Pairing of 6 active electrons in shells of a cubic grain: quasi-spin bounds

Above ten frozen levels, the model keeps four levels at ε = 0, 2, 4, 5 (in model units), with room for Ω = 3, 3, 6, 4 time-reversed pairs. All 6 electrons are paired (seniority 0). With p_j pairs in level j, and S₊ = Σ S_j₊ creating a pair in any state,
H = 4 p₂ + 8 p₃ + 10 p₄ − G S₊S₋, G = 0.5.
Bound the lowest energy E in this sector.

Bounds are rounded outwards (lower ones down, upper ones up), and the terms that go into them to the safe side. Gaps come from the printed numbers, unless stated otherwise.

The levels are quasi-spins 3/2, 3/2, 3, 2, with S_j₊S_j₋ = p_j(Ω_j − p_j + 1). The Fermi sea p = (3, 0, 0, 0) gives E ≤ 0 − 0.5·(3·1) = −1.5. The total quasi-spin is ≤ 8, so its Casimir gives S₊S₋ ≤ 3·14 = 42 and E ≥ 0 − 0.5·42 = −21. The state φ that attains 42 fills each level to 3/16, and has energy (3/16)·100 − 21 ≤ −2.25.

Cooper pairs as bosons. Since p_j ≥ S_j₊S_j₋/Ω_j, Cauchy–Schwarz shows that each pair has at least the energy z, for any z < 0 with G Σ Ω_j/(2ε_j − z) ≤ 1. At z = −3.716 that sum is 0.5·(3/3.716 + 3/7.716 + 6/11.716 + 4/13.716) < 1, so E ≥ 3·(−3.716) ≥ −11.15.

Cauchy–Schwarz. With weights w = 0.27, 0.256, 0.305, 0.169 of sum 1, S₊S₋ ≤ Σ S_j₊S_j₋/w_j, so H ≥ Σ f_j(p_j) with convex f_j:
f₁ = −(0.5/0.27) p(4 − p), increments −5.56, −1.85, 1.85
f₂ = 4 p − (0.5/0.256) p(4 − p), increments −1.86, 2.05, 5.95
f₃ = 8 p − (0.5/0.305) p(7 − p), increments −1.84, 1.44, 4.72, 8.00, 11.28, 14.56
f₄ = 10 p − (0.5/0.169) p(5 − p), increments −1.83, 4.08, 10.00, 15.92
The 3 smallest increments end at −1.85 (next: −1.84) and give p = (2, 1, 0, 0), so E ≥ −7.408 − 1.86 + 0 + 0 ≥ −9.27.

Two-level pieces. Write H as a sum of three pieces, each with one step of the spectrum and a share of G, so that E is at least the sum of their minima. With q pairs above level k, a piece is tridiagonal in q, for two quasi-spins that Perron–Frobenius makes maximal.
k | piece | quasi-spins | q | lowest ≥
1 | 4 q − 0.26 S₊S₋ | 3/2, 13/2 | 0 to 3 | −3.369
2 | 4 q − 0.23 S₊S₋ | 3, 5 | 0 to 3 | −4.933
3 | 2 q − 0.01 S₊S₋ | 6, 2 | 0 to 3 | −0.306
Piece 1 has diagonal (−0.78, −0.42, 0.98, 3.42) and off-diagonal −0.26·(√39, √96, √99). Shifted by 3.369, its pivots are 2.59, 1.93, 0.988, 0.013 > 0.
Piece 2 has diagonal (−2.76, −0.6, 2.48, 6.48) and off-diagonal −0.23·(√120, √180, 12). Shifted by 4.933, its pivots are 2.17, 1.41, 0.668, 0.0078 > 0.
Piece 3 has diagonal (−0.3, 1.74, 3.82, 5.94) and off-diagonal −0.01·(√120, √132, √72). Shifted by 0.306, its pivots are 0.00600, 0.0460, 3.84, 6.2 > 0.
Summing all three, E ≥ −8.61.

Barta. No off-diagonal element of H is positive, so E is at least the least local energy Hψ/ψ of any ψ > 0. With the amplitude Π x_j^p_j on each placement of the 3 pairs, Hψ/ψ = Σ 2ε_j p_j − G[3 + (Σ p_j/x_j)(Σ (Ω_j − p_j) x_j)]. For x = 1, 0.482, 0.317, 0.271, the five lowest of the 20 fillings p and the highest are
(0, 0, 3, 0): 24 − 0.5·(3 + 9.464·6.481) ≥ −8.17
(3, 0, 0, 0): 0 − 0.5·(3 + 3·4.432) ≥ −8.15
(0, 0, 0, 3): 30 − 0.5·(3 + 11.071·6.619) ≥ −8.14
(0, 0, 2, 1): 26 − 0.5·(3 + 10·6.527) ≥ −8.14
(0, 3, 0, 0): 12 − 0.5·(3 + 6.2241·5.986) ≥ −8.13
(1, 0, 0, 2): 20 − 0.5·(3 + 8.3801·5.89) ≥ −6.18
So E ≥ −8.17.

The projected BCS state (S₁₊ + 0.49 S₂₊ + 0.3 S₃₊ + 0.25 S₄₊)³|0⟩/3! has a squared norm of about 9.01, the t³ coefficient of (1 + t)³ (1 + 0.2401 t)³ (1 + 0.09 t)⁶ (1 + 0.0625 t)⁴. It has ⟨p⟩ ≈ 1.68, 0.602, 0.489, 0.230 and, from unrounded values, Σ 2ε_j⟨p_j⟩ ≤ 8.6158 and ⟨S₊S₋⟩ ≥ 31.5141, so E ≤ 8.6158 − 0.5·31.5141 ≤ −7.141. Barta's least and greatest local energies Hψ/ψ for a converged ψ > 0 (20 components, 10 ms) give −7.162 ≤ E ≤ −7.161, with ⟨p⟩ ≈ 1.69, 0.595, 0.485, 0.228. That upper bound is a gain of 5.661 on the sea, of which this projected state misses 0.35%.

The column G = 0.5 gives the gap from each lower bound above to −7.161, as a share of that gain. The other two use their own gains, and retuned, unrounded bounds.
method | G = 0.125 | G = 0.5 | G = 2 | time
Casimir | 3944% | 244% | 29% | <1 ms
bosons | 9.4% | 70% | 17% | 70 ms
Cauchy–Schwarz | 0.61% | 37% | 20% | 30 ms
two-level pieces | 127% | 26% | 0.84% | 40 ms
Barta | 163% | 18% | 0.33% | 20 ms